Exactly solvable pieces for the mixed-spin (5/2, 3/2) Heisenberg model on a bond-depleted simple cubic lattice, J = (1/4, 1/2, 1, 3/4)

Spins 5/2 (A sites) and 3/2 (B and C sites) sit on an infinite simple cubic lattice with 1/3 of its bonds removed. Its 3D cell has four sites (A, B, C1, C2), and C1(0,1,1) is C1 shifted by (0,1,1) cells. Each cell's eight bonds form four symmetry classes:
class 1, J₁ = 1/4: A–C1(0,1,1), A–C2(−1,1,0) (making three-site paths)
class 2, J₂ = 1/2: B–C1, B–C2 (making three-site paths)
class 3, J₃ = 1: A–C1, A–C2 (making three-site paths)
class 4, J₄ = 3/4: A–B(0,1,0), A–B(−1,1,1) (making chains)
H = Σ J Sᵢ·Sⱼ counts each bond once, with ħ = 1. Bound the ground-state energy per site, e.

Decimal bounds are rounded outwards (lower ones down, upper ones up). Gaps and percentages come from the printed numbers.

Let cₖ be the mean of ⟨S·S⟩ over class k. The classes have 1/2, 1/2, 1/2 and 1/2 bonds per site, so e = (1/8)c₁ + (1/4)c₂ + (1/2)c₃ + (3/8)c₄. An operator inequality on a small piece, averaged over its symmetry copies, constrains c₁, c₂, c₃ and c₄ in any state. Minimizing e under such constraints gives a lower bound. A piece's sites are numbered as listed, and a sum of spins shares its letter with its quantum number.

Single bonds allow −21/4 ≤ c₁, c₃, c₄ ≤ 15/4 for spins 3/2 and 5/2 and −15/4 ≤ c₂ ≤ 9/4 for spins 3/2 and 3/2, so e ≥ −99/16, with the optimum c = (−21/4, −15/4, −21/4, −21/4).

Stars.
(a) On the two-arm star {C1, B, A}, K = S₂+S₃ and T = S₁+K give S₁·K = (1/2)T(T+1) − (1/2)K(K+1) − 15/8, with minimum −15/2 at (K, T) = (4, 5/2) (next −6 at (3, 3/2), then −9/2 at (2, 1/2)). Its bonds 1–2 (class 2) and 1–3 (class 3) give c₂ + c₃ ≥ −15/2, which the last optimum's −9 violates.
(b) On the three-arm star {C1, B, A, A(0,−1,−1)}, K = S₂+S₃+S₄ and T = S₁+K give S₁·K = (1/2)T(T+1) − (1/2)K(K+1) − 15/8, with minimum −45/4 at (K, T) = (13/2, 5) (next −39/4 at (11/2, 4), then −33/4 at (9/2, 3)). Its bonds 1–4 (class 1), 1–2 (class 2) and 1–3 (class 3) give c₁ + c₂ + c₃ ≥ −45/4, which the last optimum's −57/4 violates.
(c) On the four-arm star {A, C1, C2, B(0,1,0), B(−1,1,1)}, K = S₂+S₃+S₄+S₅ and T = S₁+K give S₁·K = (1/2)T(T+1) − (1/2)K(K+1) − 35/8, with minimum −35/2 at (K, T) = (6, 7/2) (next −15 at (5, 5/2), then −13 at (6, 9/2)). Its bonds 1–2, 1–3 (class 3) and 1–4, 1–5 (class 4) give 2c₃ + 2c₄ ≥ −35/2, which the last optimum's −21 violates.
(d) On the four-arm star {B, C1, C2, A(0,−1,0), A(1,−1,−1)}, K = S₂+S₃+S₄+S₅ and T = S₁+K give S₁·K = (1/2)T(T+1) − (1/2)K(K+1) − 15/8, with minimum −27/2 at (K, T) = (8, 13/2) (next −12 at (7, 11/2), then −21/2 at (6, 9/2)). Its bonds 1–2, 1–3 (class 2) and 1–4, 1–5 (class 4) give 2c₂ + 2c₄ ≥ −27/2, which the last optimum's −18 violates.
By (a), (b), (c) and (d), e = (1/16)(c₂ + c₃) + (1/8)(c₁ + c₂ + c₃) + (5/32)(2c₃ + 2c₄) + (1/32)(2c₂ + 2c₄) ≥ −15/32 − 45/32 − 175/64 − 27/64 = −161/32, now at c = (−15/4, −11/4, −19/4, −4).

Complete multipartite pieces.
(e) On the square {C1, C2, B, A} (opposite corners first), K = S₁+S₂, L = S₃+S₄ and T = K+L give K·L = (1/2)T(T+1) − (1/2)L(L+1) − (1/2)K(K+1), with minimum −15 at (K, L, T) = (3, 4, 1) (next −13 at (3, 4, 2)). Its bonds 1–3, 2–3 (class 2) and 1–4, 2–4 (class 3) give 2c₂ + 2c₃ ≥ −15, which the last optimum's −15 just meets.
They gain nothing, as c = (−15/4, −11/4, −19/4, −4) still satisfies the one inequality kept for these pieces.

Trial states give upper bounds.
Put C1 and C2 down and A and B up, reversing with each step along the first, second or third axis. Then 2 of 2, 2 of 2, 2 of 2 and 2 of 2 bonds are antiparallel, so c = (−15/4, −9/4, −15/4, −15/4) and e ≤ −69/16 = −4.3125.
On each antiparallel bond of class 2, 3 or 4, with i up and j down, now apply exp(−2iθ SˣᵢSʸⱼ), and write s = sin θ, u = cos θ. These gates commute, and a partner of spin S shortens a site's mean spin by u^(2S). Summing 2S over a site's partners gives m = 12 (A), 16 (B) and 8 (C1, C2). With g = uᵐ⁻¹, a gated bond's ⟨S·S⟩ is multiplied by gᵢgⱼ + s(gᵢ + gⱼ), and any other's by u^(2S) for each partner that its ends don't share:
  c₁ = −(15/4)u²⁰
  c₂ = −(9/4)u²² − (9/4)su⁷ − (9/4)su¹⁵
  c₃ = −(15/4)u¹⁸ − (15/4)su⁷ − (15/4)su¹¹
  c₄ = −(15/4)u²⁶ − (15/4)su¹¹ − (15/4)su¹⁵
At s = 0.08, c ≈ (−3.5168, −2.4441, −4.1224, −4.0252) and e ≤ −4.6212.

Each row keeps the pieces above it, except in the last column. Gaps run from the exact fractions above to the −4.6212 of the gated state, relative to its magnitude.
pieces added | inequalities kept for these pieces (the strongest for each left side) | e ≥ | gap | e ≥ from these and single bonds
single bonds | 8 | −6.1875 | 34% | −6.1875
stars | 23 | −5.0313 | 8.9% | −5.0313
complete multipartite pieces | 1 | −5.0313 | 8.9% | −5.8125
The last column also rests on:
  for complete multipartite pieces, e = (1/8)c₁ + (1/4)c₃ + (3/8)c₄ + (1/8)(2c₂ + 2c₃) ≥ −21/32 − 21/16 − 63/32 − 15/8 = −93/16
Of the inequalities kept in all rows together, 19 aren't printed above, as no bound in the table needs them.

So −5.0313 ≤ e ≤ −4.6212. The gated state leaves slack 0.9335 in (a), 1.1667 in (b), 1.2048 in (c) and 0.5614 in (d). Multiplied by 1/16, 1/8, 5/32 and 1/32, that is 14%, 36%, 46% and 4% of the gap of 0.4101. With e ≤ −4.6212, the inequalities above force c₁ ≤ −0.469; −3.407 ≤ c₂ ≤ −0.109; c₃ ≤ −3.242; c₄ ≤ −2.573.

Varying J₁ alone also uses:
  c₁ + c₂ ≥ −15/2, from equal weights on the two-arm star {C1, B, A(0,−1,−1)}
  2c₁ + c₄ ≥ −55/4, from equal weights on the three-arm star {A, B(0,1,0), C1(0,1,1), C2(−1,1,0)}
  2c₁ + 2c₃ ≥ −35/2, from equal weights on the four-arm star {A, C1, C2, C1(0,1,1), C2(−1,1,0)}
  2c₁ + 2c₃ + 2c₄ ≥ −25, from equal weights on the six-arm star {A, C1, C2, B(0,1,0), C1(0,1,1), C2(−1,1,0), B(−1,1,1)}
The bound is then a broken line:
J₁ | optimal c | e ≥
0 to 1 | (−15/4, −11/4, −19/4, −4) | −73/16 − (15/8)J₁
1 to 5/4 | (−19/4, −11/4, −15/4, −4) | −65/16 − (19/8)J₁
5/4 to 2 | (−5, −5/2, −15/4, −15/4) | −125/32 − (5/2)J₁